The order of the levels of a power-law potential

In the continuum in three dimensions, H = −∇² + V(r) (ħ = 1, mass ½), with V(r) = r³. A level's label starts with its number of radial nodes plus one. In what order do the lowest levels come, and how short a proof does each step have?

Bounds are rounded outwards (lower ones down, upper ones up), and each staircase's heights away from the curve that it bounds, sometimes with an extra margin. Gaps between levels come from the printed numbers.

At a fixed energy ε, the reduced radial function obeys w″ = Qw, with Q = ℓ(ℓ + 1)/r² + (V − ε). By Sturm's theorem its zeros count the sector's levels below ε, and raising Q can only remove zeros. So a staircase above Q can prove that one level is below ε, and a staircase below Q that the next is above. The table lists consecutive levels from a validated integration, with the running number of states, not counting spin. It then gives the uncertified kinetic energy, the gap to the next level, between the middles of their intervals and relative to the lower one's kinetic energy, a separating ε, and the fewest steps found for the two staircases, with at most 60 each and round radii.

level | E between | states | ⟨T⟩ | gap | ε | steps
1s | 3.450 and 3.451 | 1 | 2.07 | 132% | 5 | 4 + 4
1p | 6.191 and 6.192 | 4 | 3.72 | 80% | 8 | 7 + 5
1d | 9.149 and 9.150 | 9 | 5.49 | 6.8% | – | none found
2s | 9.522 and 9.523 | 10 | 5.71 | 48% | 11 | 6 + 5
1f | 12.273 and 12.274 | 17 | 7.36 | 6.6% | – | none found
2p | 12.758 and 12.759 | 20 | 7.66 | 36% | 14.7 | 12 + 8
1g | 15.535 and 15.536 | 29 | 9.32 | 6.0% | – | none found
2d | 16.097 and 16.098 | 34 | 9.66 | 2.8% | – | none found
3s | 16.369 and 16.370 | 35 | 9.82 | – | – | –

Three of these pairs of staircases are written out below. On a step of height ±k², let a be k times its length. Then y = w′/w becomes k(y + k tanh a)/(k + y tanh a) for +k², and k(y − k tan a)/(k + y tan a) for −k². w starts at zero, and the last step adds a zero if it's entered with y < −k. A wall is an infinitely high step, which starts w at zero or ends the count. Each row gives the radius where a step ends, its height (proved in interval arithmetic), a, the new y and the zeros so far. The proof itself uses unrounded a and y.

For 1p < 8, Q = 2/r² − 8 + r³, and a staircase above Q must give at least one zero:
r | height | a | y | zeros
0.28 | wall | – | ∞ | 0
0.52 | 17.54 | 1.005 | 5.484 | 0
0.75 | −0.46 | 0.1560 | 2.367 | 0
1.45 | −3.99 | 1.398 | −1.166 | 0
1.85 | −1.08 | 0.4157 | −3.219 | 0
2.5 | 7.95 | 1.833 | 6.378 | 1
∞ | wall | – | – | 1

For 1d > 8, Q = 6/r² − 8 + r³, and a staircase below Q must give no zeros:
r | height | a | y | zeros
0.64 | 6.91 | 1.682 | 2.817 | 0
0.9 | 0.13 | 0.09374 | 1.648 | 0
1.8 | −2.26 | 1.353 | −0.8645 | 0
2.15 | −0.32 | 0.1980 | −1.410 | 0
∞ | 3.23 | – | k ≈ 1.797 | 0

For 2s < 11, Q = r³ − 11, and a staircase above Q must give at least two zeros:
r | height | a | y | zeros
0.79 | −10.5 | 2.560 | −4.928 | 0
1.6 | −6.9 | 2.128 | −0.1766 | 1
1.9 | −4.1 | 0.6075 | −1.686 | 1
2.2 | −0.3 | 0.1643 | −3.631 | 1
2.75 | 9.8 | 1.722 | 7.886 | 2
∞ | wall | – | – | 2

For 1f > 11, Q = 12/r² − 11 + r³, and a staircase below Q must give no zeros:
r | height | a | y | zeros
0.83 | 6.99 | 2.194 | 2.710 | 0
1.1 | 0.24 | 0.1323 | 1.606 | 0
2 | −2.3 | 1.365 | −0.9316 | 0
2.35 | −0.01 | 0.03500 | −1.388 | 0
∞ | 4.15 | – | k ≈ 2.037 | 0

For 2p < 14.7, Q = 2/r² − 14.7 + r³, and a staircase above Q must give at least two zeros:
r | height | a | y | zeros
0.165 | wall | – | ∞ | 0
0.3 | 58.8 | 1.035 | 9.882 | 0
0.43 | 7.6 | 0.3584 | 4.851 | 0
0.55 | −3.8 | 0.2339 | 2.754 | 0
0.69 | −7.9 | 0.3935 | 1.128 | 0
1.55 | −10.1 | 2.733 | 2.958 | 1
1.85 | −7.7 | 0.8325 | −0.04200 | 1
2.05 | −5.6 | 0.4733 | −1.265 | 1
2.25 | −2.9 | 0.3406 | −2.537 | 1
2.5 | 1.3 | 0.2850 | −5.807 | 1
3.1 | 15.4 | 2.355 | 4.308 | 2
∞ | wall | – | – | 2

For 1g > 14.7, Q = 20/r² − 14.7 + r³, and a staircase below Q must give no zeros:
r | height | a | y | zeros
0.92 | 9.7 | 2.865 | 3.135 | 0
1.15 | 1.94 | 0.3204 | 2.101 | 0
1.35 | −1.27 | 0.2254 | 1.291 | 0
1.95 | −2.88 | 1.018 | −0.6542 | 0
2.15 | −2.03 | 0.2850 | −1.238 | 0
2.35 | −0.44 | 0.1327 | −1.767 | 0
2.6 | 1.89 | 0.3437 | −2.282 | 0
∞ | 5.83 | – | k ≈ 2.415 | 0